Two coupled potential curves

(a) A particle on the line with two internal states has H = −d²/dx² + [[V₁, C], [C, V₂]] (ħ²/2m = 1), with V₁ = 4x² + x, V₂ = x² and C = x. Enclose its lowest energy E₀.
(b) As in (a), with V₂ = x² + 1.
(c) As in (a), with V₂ = x² + 4.

Bounds are rounded outwards (lower ones down, upper ones up). Gaps and percentages come from the rounded numbers as printed.

(a) Each channel obeys −d²/dx² ≥ W′ − W² with a W of its own. So with Uᵢ = Vᵢ + Wᵢ′ − Wᵢ², H ≥ E if U₁ > E and (U₁ − E)(U₂ − E) ≥ C² everywhere.

Take W₁ = W₂ = x, and E = 1/2. Then
  U₁ − E = 3x² + x + 1/2 = 3(x + 1/6)² + 5/12
  U₂ − E = 1/2
  (U₁ − E)(U₂ − E) − C² = x²/2 + x/2 + 1/4 = (1/4)(x + 1)² + x²/4
so E₀ ≥ 1/2 = 0.5.

Take W₁ = x + 1/2 and W₂ = x, and E = 3/5. Then
  U₁ − E = 3x² + 3/20
  U₂ − E = 2/5
  (U₁ − E)(U₂ − E) − C² = x²/5 + 3/50
so E₀ ≥ 3/5 = 0.6.

Upper bound. Put exp(−a(x − bᵢ)²/2) in channel i, with overlap exp(−a(b₁ − b₂)²/4). For a = 1, b₁ = −1 and b₂ = 0, the channels' energies are 1/2 + 2 + 3 = 11/2 and 1/2 + 1/2 = 1, and their coupling is −e^(−1/4)/2. So E₀ ≤ 13/4 − √((9/4)² + e^(−1/2)/4) < 0.97.

So 0.60 ≤ E₀ ≤ 0.97, a gap of 33% of the height above the lower adiabatic curve's minimum (1.13). Numerically (uncertified) E₀ ≈ 0.903. On the same scale the lower bounds 0.50 and 0.60 miss it by 36% and 27%, and the upper by 5.9%.

(b) Take W₁ = W₂ = x, and E = 2/3. Then
  U₁ − E = 3x² + x + 1/3 = 3(x + 1/6)² + 1/4
  U₂ − E = 4/3
  (U₁ − E)(U₂ − E) − C² = 3x² + 4x/3 + 4/9 = (x + 2/3)² + 2x²
so E₀ ≥ 2/3 > 0.66.

Take W₁ = 3x/2 + 1/4 and W₂ = x, and E = 5/4. Then
  U₁ − E = 7x²/4 + x/4 + 3/16 = (7/4)(x + 1/14)² + 5/28
  U₂ − E = 3/4
  (U₁ − E)(U₂ − E) − C² = 5x²/16 + 3x/16 + 9/64 = (1/16)(x + 3/2)² + x²/4
so E₀ ≥ 5/4 = 1.25.

For a = 2, b₁ = 0 and b₂ = 1, the channels' energies are 1 + 1 = 2 and 1 + 1/4 + 2 = 13/4, and their coupling is e^(−1/2)/2. So E₀ ≤ 21/8 − √((5/8)² + 1/(4e)) < 1.94.

So 1.25 ≤ E₀ ≤ 1.94, a gap of 37% of the height above the lower adiabatic curve's minimum (1.85). Numerically (uncertified) E₀ ≈ 1.771. On the same scale the lower bounds 0.66 and 1.25 miss it by 60% and 28%, and the upper by 9.1%.

(c) Take W₁ = W₂ = x, and E = 2/3. Then
  U₁ − E = 3x² + x + 1/3 = 3(x + 1/6)² + 1/4
  U₂ − E = 13/3
  (U₁ − E)(U₂ − E) − C² = 12x² + 13x/3 + 13/9 = 12(x + 13/72)² + 455/432
so E₀ ≥ 2/3 > 0.666.

Take W₁ = 19x/10 + 1/4 and W₂ = x, and E = 9/5. Then
  U₁ − E = 39x²/100 + x/20 + 3/80 = (1/60)(x + 3/2)² + 28x²/75
  U₂ − E = 16/5
  (U₁ − E)(U₂ − E) − C² = 31x²/125 + 4x/25 + 3/25 = (4/75)(x + 3/2)² + 73x²/375
so E₀ ≥ 9/5 = 1.8.

For a = 2, b₁ = −1/6 and b₂ = 1, the channels' energies are 1 + 1 − 1/18 = 35/18 and 1 + 1/4 + 5 = 25/4, and their coupling is 5e^(−49/72)/12. So E₀ ≤ 295/72 − √((155/72)² + 25e^(−49/36)/144) < 1.935.

So 1.800 ≤ E₀ ≤ 1.935, a gap of 6.9% of the height above the lower adiabatic curve's minimum (1.95). Numerically (uncertified) E₀ ≈ 1.8875. On the same scale the lower bounds 0.666 and 1.800 miss it by 63% and 4.5%, and the upper by 2.4%.